Testing a trial state with one node for a well between two plateaus

(a) A particle on the line has H = −d²/dx² + V with V = 20 tanh⁴x − (1/2) tanh x (ħ²/2m = 1). E₀ < E₁ < … are its levels. Put t = tanh x ∈ (−1, 1), so that t′ = 1 − t² and V = 20t⁴ − t/2, which tends to 41/2 on the left and 39/2 on the right. The state ψ = (t − 1/3)φ with φ = sech³x has as many nodes as the eigenfunction of E₁, and mean energy C. Prove or refute the claim E₁ ≤ C.
(b) A particle on the line has H = −d²/dx² + V with V = 20 tanh⁴x − 2 tanh x (ħ²/2m = 1). Put t = tanh x ∈ (−1, 1), so that t′ = 1 − t² and V = 20t⁴ − 2t, which tends to 22 on the left and 18 on the right. The state ψ = (t − 2/5)φ with φ = sech³x has as many nodes as the eigenfunction of E₁, and mean energy C. The rest is as in (a).
(c) A particle on the line has H = −d²/dx² + V with V = 20 tanh⁴x − 4 tanh x (ħ²/2m = 1). Put t = tanh x ∈ (−1, 1), so that t′ = 1 − t² and V = 20t⁴ − 4t, which tends to 24 on the left and 16 on the right. The state ψ = (t − 1/2)φ with φ = e^x·sech⁴x has as many nodes as the eigenfunction of E₁, and mean energy C. The rest is as in (a).

Bounds are rounded outwards (lower ones down, upper ones up), and C is rounded towards E₁. Gaps and percentages come from the rounded numbers as printed.

(a) The variational principle covers the trial state only if it is orthogonal to the exact lowest state. Here ψ′/φ = −4t² + t + 1. Averaging over the normalized φ², (n + 6)⟨tⁿ⁺¹⟩ = n⟨tⁿ⁻¹⟩, so ⟨t⟩ = 0, ⟨t²⟩ = 1/7, ⟨t³⟩ = 0, ⟨t⁴⟩ = 1/21, ⟨t⁵⟩ = 0 and ⟨t⁶⟩ = 5/231. Then
  norm = ⟨t² − 2t/3 + 1/9⟩ = 1/7 + 1/9 = 16/63
  kinetic = ⟨16t⁴ − 8t³ − 7t² + 2t + 1⟩ = 16/21 − 1 + 1 = 16/21
  potential = ⟨20t⁶ − 40t⁵/3 + 20t⁴/9 − t³/2 + t²/3 − t/18⟩ = 100/231 + 20/189 + 1/21 = 1219/2079
so C = (16/21 + 1219/2079)/(16/63) = 2803/528 < 5.31.

The Rosen–Morse potential V₀ = 63t²/4 − 7t/20 has levels eₙ = 63/4 − (7/2 − n)² − (49/1600)/(7/2 − n)² while 7/2 − n > √70/20, and a continuum from 77/5. Since
  V − V₀ + 13/4 = 20t⁴ − 63t²/4 − 3t/20 + 13/4 = 20(t² − 2/5)² + (1/4)(t − 3/10)² + 11/400 ≥ 0
min–max gives E₁ ≥ 94951/10000 − 13/4 = 62451/10000. That exceeds C, so the claim is false.

A second Ritz value is always an upper bound. Take φ = sech³x and the orthogonal χ = tφ. Matrix elements are taken as (g, Hh) = ∫(g′h′ + Vgh). Averaging over the normalized φ², (n + 6)⟨tⁿ⁺¹⟩ = n⟨tⁿ⁻¹⟩, so ⟨t⟩ = 0, ⟨t²⟩ = 1/7, ⟨t³⟩ = 0, ⟨t⁴⟩ = 1/21, ⟨t⁵⟩ = 0 and ⟨t⁶⟩ = 5/231. Then
  (φ, Hφ) = ⟨20t⁴ + 9t² − t/2⟩ = 20/21 + 9/7 = 47/21
  (φ, Hχ) = ⟨20t⁵ + 12t³ − t²/2 − 3t⟩ = −1/14
  (χ, Hχ) = ⟨20t⁶ + 16t⁴ − t³/2 − 8t² + 1⟩ = 100/231 + 16/21 − 8/7 + 1 = 81/77
  ‖χ‖² = ⟨t²⟩ = 1/7
The Ritz values solve (E − 47/21)(E − 81/11) = 1/28, so E₀ ≤ 1109/231 − √((592/231)² + 1/28) < 2.24 and E₁ ≤ 1109/231 + √((592/231)² + 1/28) < 7.38.

So 6.24 ≤ E₁ ≤ 7.38, a gap of 22% of the spacing E₁ − E₀ (5.07). Numerically (uncertified) E₁ ≈ 7.273. On the same scale the lower bound misses it by 20%, and the upper by 2.1%.

(b) Here ψ′/φ = −4t² + 6t/5 + 1. Averaging over the normalized φ², (n + 6)⟨tⁿ⁺¹⟩ = n⟨tⁿ⁻¹⟩, so ⟨t⟩ = 0, ⟨t²⟩ = 1/7, ⟨t³⟩ = 0, ⟨t⁴⟩ = 1/21, ⟨t⁵⟩ = 0 and ⟨t⁶⟩ = 5/231. Then
  norm = ⟨t² − 4t/5 + 4/25⟩ = 1/7 + 4/25 = 53/175
  kinetic = ⟨16t⁴ − 48t³/5 − 164t²/25 + 12t/5 + 1⟩ = 16/21 − 164/175 + 1 = 433/525
  potential = ⟨20t⁶ − 16t⁵ + 16t⁴/5 − 2t³ + 8t²/5 − 8t/25⟩ = 100/231 + 16/105 + 8/35 = 188/231
so C = (433/525 + 188/231)/(53/175) = 9463/1749 < 5.411.

The Rosen–Morse potential V₀ = 63t²/4 − 7t/4 has levels eₙ = 63/4 − (7/2 − n)² − (49/64)/(7/2 − n)² while 7/2 − n > √14/4, and a continuum from 14. Since
  V − V₀ + 49/15 = 20t⁴ − 63t²/4 − t/4 + 49/15 = 20(t² − 2/5)² + (1/4)(t − 1/2)² + 1/240 ≥ 0
min–max gives E₁ ≥ 3751/400 − 49/15 = 7333/1200. That exceeds C, so the claim is false.

Take φ = e^(x/4) (sech x)^(5/2) and the orthogonal χ = (t − 1/10)φ. Averaging over the normalized φ², (n + 5)⟨tⁿ⁺¹⟩ = n⟨tⁿ⁻¹⟩ + (1/2)⟨tⁿ⟩, so ⟨t⟩ = 1/10, ⟨t²⟩ = 7/40, ⟨t³⟩ = 23/560, ⟨t⁴⟩ = 611/8960, ⟨t⁵⟩ = 79/3584 and ⟨t⁶⟩ = 2523/71680. Then
  (φ, Hφ) = ⟨20t⁴ + 25t²/4 − 13t/4 + 1/16⟩ = 611/448 + 35/32 − 13/40 + 1/16 = 4917/2240
  (φ, Hχ) = ⟨20t⁵ − 2t⁴ + 35t³/4 − 33t²/8 − 169t/80 + 39/160⟩ = 395/896 − 611/4480 + 23/64 − 231/320 − 169/800 + 39/160 = −143/5600
  (χ, Hχ) = ⟨20t⁶ − 4t⁵ + 249t⁴/20 − 11t³/2 − 247t²/40 + 191t/200 + 1521/1600⟩ = 2523/3584 − 79/896 + 152139/179200 − 253/1120 − 1729/1600 + 191/2000 + 1521/1600 = 1079133/896000
  ‖χ‖² = ⟨t² − t/5 + 1/100⟩ = 7/40 − 1/50 + 1/100 = 33/200
The Ritz values solve (E − 4917/2240)(E − 32701/4480) = 1859/470400, so E₀ ≤ 8507/1792 − √((22867/8960)² + 1859/470400) < 2.195 and E₁ ≤ 8507/1792 + √((22867/8960)² + 1859/470400) < 7.301.

So 6.110 ≤ E₁ ≤ 7.301, a gap of 23% of the spacing E₁ − E₀ (5.13). Numerically (uncertified) E₁ ≈ 7.2263. On the same scale the lower bound misses it by 22%, and the upper by 1.5%.

(c) Here ψ′/φ = −5t² + 3t + 1/2. Averaging over the normalized φ², (n + 8)⟨tⁿ⁺¹⟩ = n⟨tⁿ⁻¹⟩ + 2⟨tⁿ⟩, so ⟨t⟩ = 1/4, ⟨t²⟩ = 1/6, ⟨t³⟩ = 1/12, ⟨t⁴⟩ = 2/33, ⟨t⁵⟩ = 5/132 and ⟨t⁶⟩ = 25/858. Then
  norm = ⟨t² − t + 1/4⟩ = 1/6 − 1/4 + 1/4 = 1/6
  kinetic = ⟨25t⁴ − 30t³ + 4t² + 3t + 1/4⟩ = 50/33 − 5/2 + 2/3 + 3/4 + 1/4 = 15/22
  potential = ⟨20t⁶ − 20t⁵ + 5t⁴ − 4t³ + 4t² − t⟩ = 250/429 − 25/33 + 10/33 − 1/3 + 2/3 − 1/4 = 11/52
so C = (15/22 + 11/52)/(1/6) = 1533/286 < 5.37.

The Rosen–Morse potential V₀ = 63t²/4 − 7t/2 has levels eₙ = 63/4 − (7/2 − n)² − (49/16)/(7/2 − n)² while 7/2 − n > √7/2, and a continuum from 49/4. Since
  V − V₀ + 69/20 = 20t⁴ − 63t²/4 − t/2 + 69/20 = 20(t² − 2/5)² + (1/4)(1 − t)² ≥ 0
min–max gives E₁ ≥ 901/100 − 69/20 = 139/25. That exceeds C, so the claim is false.

Take φ = e^(x/2) (sech x)^(5/2) and the orthogonal χ = (t − 1/5)φ. Averaging over the normalized φ², (n + 5)⟨tⁿ⁺¹⟩ = n⟨tⁿ⁻¹⟩ + ⟨tⁿ⟩, so ⟨t⟩ = 1/5, ⟨t²⟩ = 1/5, ⟨t³⟩ = 3/35, ⟨t⁴⟩ = 3/35, ⟨t⁵⟩ = 1/21 and ⟨t⁶⟩ = 1/21. Then
  (φ, Hφ) = ⟨20t⁴ + 25t²/4 − 13t/2 + 1/4⟩ = 12/7 + 5/4 − 13/10 + 1/4 = 67/35
  (φ, Hχ) = ⟨20t⁵ − 4t⁴ + 35t³/4 − 33t²/4 − 19t/20 + 9/20⟩ = 20/21 − 12/35 + 3/4 − 33/20 − 19/100 + 9/20 = −16/525
  (χ, Hχ) = ⟨20t⁶ − 8t⁵ + 261t⁴/20 − 11t³ − 37t²/10 + 41t/25 + 81/100⟩ = 20/21 − 8/21 + 783/700 − 33/35 − 37/50 + 41/125 + 81/100 = 1002/875
  ‖χ‖² = ⟨t² − 2t/5 + 1/25⟩ = 1/5 − 2/25 + 1/25 = 4/25
The Ritz values solve (E − 67/35)(E − 501/70) = 64/11025, so E₀ ≤ 127/28 − √((367/140)² + 64/11025) < 1.92 and E₁ ≤ 127/28 + √((367/140)² + 64/11025) < 7.16.

So 5.56 ≤ E₁ ≤ 7.16, a gap of 30% of the spacing E₁ − E₀ (5.30). Numerically (uncertified) E₁ ≈ 7.063. On the same scale the lower bound misses it by 28%, and the upper by 1.8%.